The best order of 9 unequal screened charges in a linear harmonic trap

9 classical particles move on the x axis: 5 of kind A (charge q = 1, trap energy 1.5x²), 1 of kind B (charge q = 2, trap energy 0.5x²), 2 of kind C (charge q = 2, trap energy 2x²) and 1 of kind D (charge q = 4, trap energy 2x²). A pair at distance r adds qq′ exp(−r)/r. Find the order in the ground state, and enclose its energy E₀.

Bounds, including the cost of other orders, are rounded outwards (lower ones down, upper ones up), and the closest rival's energy down and its slack up. Percentages come from the printed bounds.

Clusters first. Write each trap energy as kx²/2. The k total 28, so Lagrange's identity bounds the trap energy below by Σ_pairs kk′r²/56, and each pair can be minimized alone.
pair | number | energy | best r | minimum
AA | 10 | (9/56)r² + exp(−r)/r | 1.259 | 0.4803
AB | 5 | (3/56)r² + 2 exp(−r)/r | 1.975 | 0.3495
AC | 10 | (3/14)r² + 2 exp(−r)/r | 1.402 | 0.7723
AD | 5 | (3/14)r² + 4 exp(−r)/r | 1.673 | 1.0485
BC | 2 | (1/14)r² + 4 exp(−r)/r | 2.166 | 0.5468
BD | 1 | (1/14)r² + 8 exp(−r)/r | 2.515 | 0.7090
CC | 1 | (2/7)r² + 4 exp(−r)/r | 1.557 | 1.2341
CD | 2 | (2/7)r² + 8 exp(−r)/r | 1.846 | 1.6578
So E₀ ≥ 25.86. The sum of a triple's three such pair energies has the minimum (certified as below) AAA 1.763 (×10), AAB 1.327 (×10), AAC 2.439 (×20), AAD 3.012 (×10), BAC 1.843 (×10), BAD 2.267 (×5), CAC 3.299 (×5), CAD 4.006 (×10), BCC 2.644 (×1), BCD 3.225 (×2), CCD 5.528 (×1). Each pair lies in 7 triples, and dividing the total by 7 gives E₀ ≥ 30.10. The 126 clusters of 4, divided by 21, give 33.49. The 126 clusters of 5, divided by 35, give 36.36.

In a fixed order each pair energy is convex in x′ − x, so it lies above its tangent at trial positions, a constant force qq′ e⁻ʳ(1 + r)/r². The particles then decouple. With G the net force on one from the others, minimizing kx²/2 − Gx gives E ≥ E_trial − Σ (kx − G)²/(2k) for that whole order. Take BCAAAAACD at −2.72, −1.561, −0.981, −0.587, −0.216, 0.148, 0.524, 1.043, 2.032. For each later particle, a row gives the distance, the pair energy and the force on that particle.
B₁ | 1.159, 1.083, 2.0174 | 1.739, 0.20207, 0.3183 | 2.133, 0.11109, 0.1632 | 2.504, 0.0653, 0.0914 | 2.868, 0.03962, 0.0534 | 3.244, 0.02405, 0.0315 | 3.763, 0.02468, 0.0312 | 4.752, 0.01454, 0.0176
C₂ | 0.58, 1.93068, 5.2594 | 0.974, 0.7753, 1.5713 | 1.345, 0.38742, 0.6755 | 1.709, 0.21187, 0.3359 | 2.085, 0.11924, 0.1764 | 2.604, 0.11364, 0.1573 | 3.593, 0.06127, 0.0783
A₃ | 0.394, 1.71156, 6.0556 | 0.765, 0.60828, 1.4034 | 1.129, 0.28641, 0.5401 | 1.505, 0.14752, 0.2455 | 2.024, 0.13056, 0.1951 | 3.013, 0.06524, 0.0869
A₄ | 0.371, 1.85996, 6.8733 | 0.735, 0.65239, 1.54 | 1.111, 0.29634, 0.5631 | 1.63, 0.2404, 0.3879 | 2.619, 0.1113, 0.1538
A₅ | 0.364, 1.90904, 7.1537 | 0.74, 0.64475, 1.516 | 1.259, 0.45105, 0.8093 | 2.248, 0.18792, 0.2715
A₆ | 0.376, 1.82607, 6.6826 | 0.895, 0.91309, 1.9333 | 1.884, 0.32268, 0.4939
A₇ | 0.519, 2.29332, 6.712 | 1.508, 0.58714, 0.9765
C₈ | 0.989, 3.00868, 6.0508
particle | G | kx | slack
B₁ | −2.724 | −2.72 | 8.0×10⁻⁶
C₂ | −6.2367 | −6.244 | 6.7×10⁻⁶
A₃ | −2.9489 | −2.943 | 5.8×10⁻⁶
A₄ | −1.728 | −1.761 | 0.00018
A₅ | −0.7069 | −0.648 | 0.00058
A₆ | 0.5133 | 0.444 | 0.00080
A₇ | 1.5266 | 1.572 | 0.00034
C₈ | 4.1753 | 4.172 | 1.4×10⁻⁶
D₉ | 8.1293 | 8.128 | 2.1×10⁻⁷
The rows' pair energies sum to 1.56435 + 3.59942 + 2.94957 + 3.16039 + 3.19276 + 3.06184 + 2.88046 + 3.00868, and the trap adds 21.48149. The minimum for BCAAAAACD is therefore in [44.8970, 44.8990].

trial for BCAAAAACD | lower | upper | gap/E₀
equal spacing 0.6 from −2.7, matched to the equilibrium | −86 | 56 | 316%
equilibrium rounded to 0.1 | 36.0 | 45.1 | 20%
equilibrium rounded to 0.01 | 44.834 | 44.901 | 0.15%
equilibrium rounded to 0.001 | 44.8970 | 44.8990 | 0.0045%
Measured from the final upper bound, the cluster bounds leave 42%, 33%, 25% and 19%.

The closest rival, BCCAAAAAD, taken at −2.783, −1.622, −0.914, −0.41, −0.039, 0.327, 0.704, 1.116, 1.958, has the unbalanced forces 0.001, −0.023, 0.038, −0.032, 0.029, −0.004, −0.012, 0.005, −0.001, so it can't go below its energy less its slack, 44.9507 − 0.0006 = 44.9501. Certifying all 756 orders (up to reflection) at their equilibria, in interval arithmetic, took 1.5 s. The table has the lowest 14 and the highest two.
rank | order | spacings | E, at least
1 | BCAAAAACD | 1.16, 0.58, 0.39, 0.37, 0.36, 0.38, 0.52, 0.99 | 44.89890
2 | BCCAAAAAD | 1.16, 0.71, 0.50, 0.37, 0.37, 0.38, 0.41, 0.84 | 44.9507
3 | BCAAAACAD | 1.16, 0.58, 0.39, 0.37, 0.37, 0.49, 0.53, 0.85 | 45.152
4 | BCACAAAAD | 1.16, 0.59, 0.51, 0.48, 0.37, 0.38, 0.41, 0.84 | 45.192
5 | BCAAACAAD | 1.16, 0.58, 0.39, 0.37, 0.47, 0.49, 0.42, 0.84 | 45.298
6 | BCAACAAAD | 1.16, 0.58, 0.40, 0.48, 0.47, 0.38, 0.41, 0.84 | 45.311
7 | BACAAAACD | 1.01, 0.58, 0.51, 0.37, 0.37, 0.37, 0.52, 0.99 | 45.475
8 | BACAAACAD | 1.01, 0.58, 0.51, 0.37, 0.37, 0.49, 0.53, 0.85 | 45.734
9 | BAACAAACD | 1.00, 0.46, 0.51, 0.48, 0.37, 0.38, 0.52, 0.99 | 45.848
10 | BACCAAAAD | 1.01, 0.58, 0.64, 0.48, 0.37, 0.38, 0.41, 0.84 | 45.849
11 | BACAACAAD | 1.01, 0.58, 0.51, 0.38, 0.47, 0.49, 0.42, 0.84 | 45.888
12 | BACACAAAD | 1.01, 0.58, 0.52, 0.48, 0.47, 0.38, 0.41, 0.84 | 45.91
13 | BDAAAAACC | 1.35, 0.77, 0.40, 0.37, 0.36, 0.37, 0.52, 0.75 | 45.95
14 | BAAACAACD | 1.00, 0.46, 0.40, 0.48, 0.47, 0.38, 0.52, 0.99 | 46.05
755 | AAACDBCAA | 0.47, 0.40, 0.47, 0.73, 0.74, 0.57, 0.49, 0.46 | 62.62
756 | AAACBDCAA | 0.47, 0.39, 0.46, 0.56, 0.73, 0.74, 0.50, 0.47 | 62.91
The first equilibrium's energy is at most 44.89891. So 44.89890 ≤ E₀ ≤ 44.89891, and the ground state is BCAAAAACD. Any inequivalent order costs at least 0.051 more, about 0.11% of E₀.